Ising model on the two-sublattice bcc lattice, with J₁, J₂, W and h

The infinite two-sublattice bcc lattice consists of the integer points (x, y, z) with all three coordinates even (type A) or all odd (type B), with metric R² = x² + y² + z². Each site has a spin σ = ±1, and H = Σ J σᵢσⱼ + Σ W σᵢσⱼσₖ − Σ h σᵢ, counting each pair once, with couplings labelled by symmetry class. W acts on every image of the triangle (0,0,0), (2,0,0), (1,1,1) (6 per site).

class | R² | example | pairs per site
1 | 3 | (0,0,0) to (1,1,1), A–B | 4
2 | 4 | (0,0,0) to (2,0,0), A–A | 3/2

Bound the ground-state energy per site, E₀, for (J₁, J₂, W, h) = (−8, 3, 3, 16), (3, 1, −1, 1) and (3, −2, 1, 25).

With spatial averages M = ⟨σ⟩, C = ⟨σᵢσⱼ⟩ and T = ⟨σᵢσⱼσₖ⟩, the energy per site is E = 4J₁C₁ + (3/2)J₂C₂ + 6WT − (1/2)hM_A − (1/2)hM_B. An inequality that holds in every state of a small cluster can be averaged over all the cluster's symmetry images. That makes it a linear constraint on these moments in any configuration, periodic or not. Below, a, b, c, … are the values on a cluster's sites, in order, and brackets give the classes of their pairs. Each step adds a constraint that the last optimum violates, and minimizes E again. The steps were picked from a wider search, with the final certificate known.

For (−8, 3, 3, 16), E = −8M_A − 8M_B − 32C₁ + (9/2)C₂ + 18T. Term by term, E ≥ −141/2 at the moments (M_A, M_B, C₁, C₂, T) = (1, 1, 1, −1, −1).
On the pair a (0,0,0), b (2,0,0) [types AA; in class 2], L₁ = ⟨(1−a)(1−b)⟩ = 1 − 2M_A + C₂ ≥ 0. It was −2 at the last optimum; now linear programming gives E ≥ −125/2 at (0, 1, 1, −1, −1).
On (0,0,0), (1,1,1) [types AB; in class 1], L₂ = ⟨(1+a)(1−b)⟩ = 1 + M_A − M_B − C₁ ≥ 0. It was −1; now E ≥ −123/2 at (1, 1, 1, 1, −1).
On the triangle a (0,0,0), b (2,0,0), c (1,1,1) [types AAB; ac, bc in class 1; ab in 2; abc in T], L₃ = ⟨(1−a)(1−b)(1+c)⟩ = 1 − 2M_A + M_B − 2C₁ + C₂ + T ≥ 0. It was −2; now E ≥ −83/2 at (1/2, 1, 1/2, 1, −1).
On (0,0,0), (2,0,0), (1,1,1) [types AAB; ab in class 2; abc in T], ⟨(1−a)(1+b)(1−c) + (1+a)(1−b)(1−c)⟩ = 2 − 2M_B − 2C₂ + 2T, so L₄ = 1 − M_B − C₂ + T ≥ 0. It was −2; now E ≥ −61/2 at (0, 1, 0, −1, −1).
The certificate is E + 61/2 = (1/4)L₁ + (49/4)L₂ + (79/8)L₃ + (45/8)L₄ + (5/2)(1 + T), in which no term is negative. From above, a search of periodic cells suggests σ = −1 only where x + y + z ≡ 0 mod 4 (4-site cell). Per cell 8 of 16 and 6 of 6 pairs are antiparallel, which matches the optimum, so E₀ = −61/2.
Relative to the ordering energy (a uniformly random configuration’s energy minus this one’s), 61/2, the gap went 131%, 105%, 102%, 36%, 0, and dropping one constraint reopens it to 79% (L₂), 86% (L₃) or 36% (L₄). Dropping just L₁ costs nothing. For general couplings the multipliers are (8J₁ + 6J₂ + 3h)/8 on L₁, (6J₂ + h − 8J₁)/8 on L₂, (−24J₁ − 6J₂ − h)/16 on L₃, (5h − 8J₁ − 18J₂)/16 on L₄ and (8J₁ + 6J₂ + 24W − h)/4 on (1 + T). Varying J₂ alone, the proof holds for 8/3 ≤ J₂ ≤ 8.

For (3, 1, −1, 1), E = −(1/2)M_A − (1/2)M_B + 12C₁ + (3/2)C₂ − 6T. With L₁ to L₄, E ≥ −20 at (0, 1, −1, −1, 1).
On the sites of L₂, L₅ = ⟨(1−a)(1−b)⟩ = 1 − M_A − M_B + C₁ ≥ 0. It was −1; now E ≥ −39/2 at (0, 0, −1, −1, 1).
On (0,0,0), (2,0,0), (1,1,1) [types AAB; ac, bc in 1; ab in 2], ⟨(a+b+c)²⟩ = 3 + 4C₁ + 2C₂ ≥ 1, as the sum is odd, so L₆ = 1 + 2C₁ + C₂ ≥ 0. It was −2; now E ≥ −33/2 at (1, −1, −1, 1, 1).
The certificate is E + 33/2 = (1/2)L₅ + (3/2)L₆ + (17/2)(1 + C₁) + 6(1 − T). Take σ = −1 on type A and σ = +1 on type B. Per cell 8 of 8 and 0 of 3 pairs are antiparallel, and the moments are (−1, 1, −1, 1, 1), so E₀ = −33/2.
Relative to the ordering energy, 33/2, the gap went 21%, 18%, 0, and dropping one constraint reopens it to 6.1% (L₅) or 18% (L₆).

For (3, −2, 1, 25), E = −(25/2)M_A − (25/2)M_B + 12C₁ − 3C₂ + 6T. With L₁ to L₆, E ≥ −21 at (1, −1, −1, 1, −1).
The certificate is E + 21 = 3L₁ + 6L₄ + (13/2)L₅ + (11/2)(1 + C₁). Take σ = +1 on type A and σ = −1 on type B. Per cell 8 of 8 and 0 of 3 pairs are antiparallel, which matches the optimum, so E₀ = −21.
Relative to the ordering energy, 21, dropping one constraint reopens the gap to 3.6% (L₄) or 62% (L₅). Dropping just L₁ costs nothing. For general couplings the multipliers are (3J₂ + 12W)/2 on L₁, 6W on L₄, (h − 12W)/2 on L₅, −3J₂ − 6W on (1 − M_A) and (8J₁ + 12W − h)/2 on (1 + C₁). Varying h alone, the proof holds for 12 ≤ h ≤ 36. Above 36 the structure is beaten by σ = +1 everywhere, with moments (1, 1, 1, 1, 1).

The searches whose results were kept took 1 s.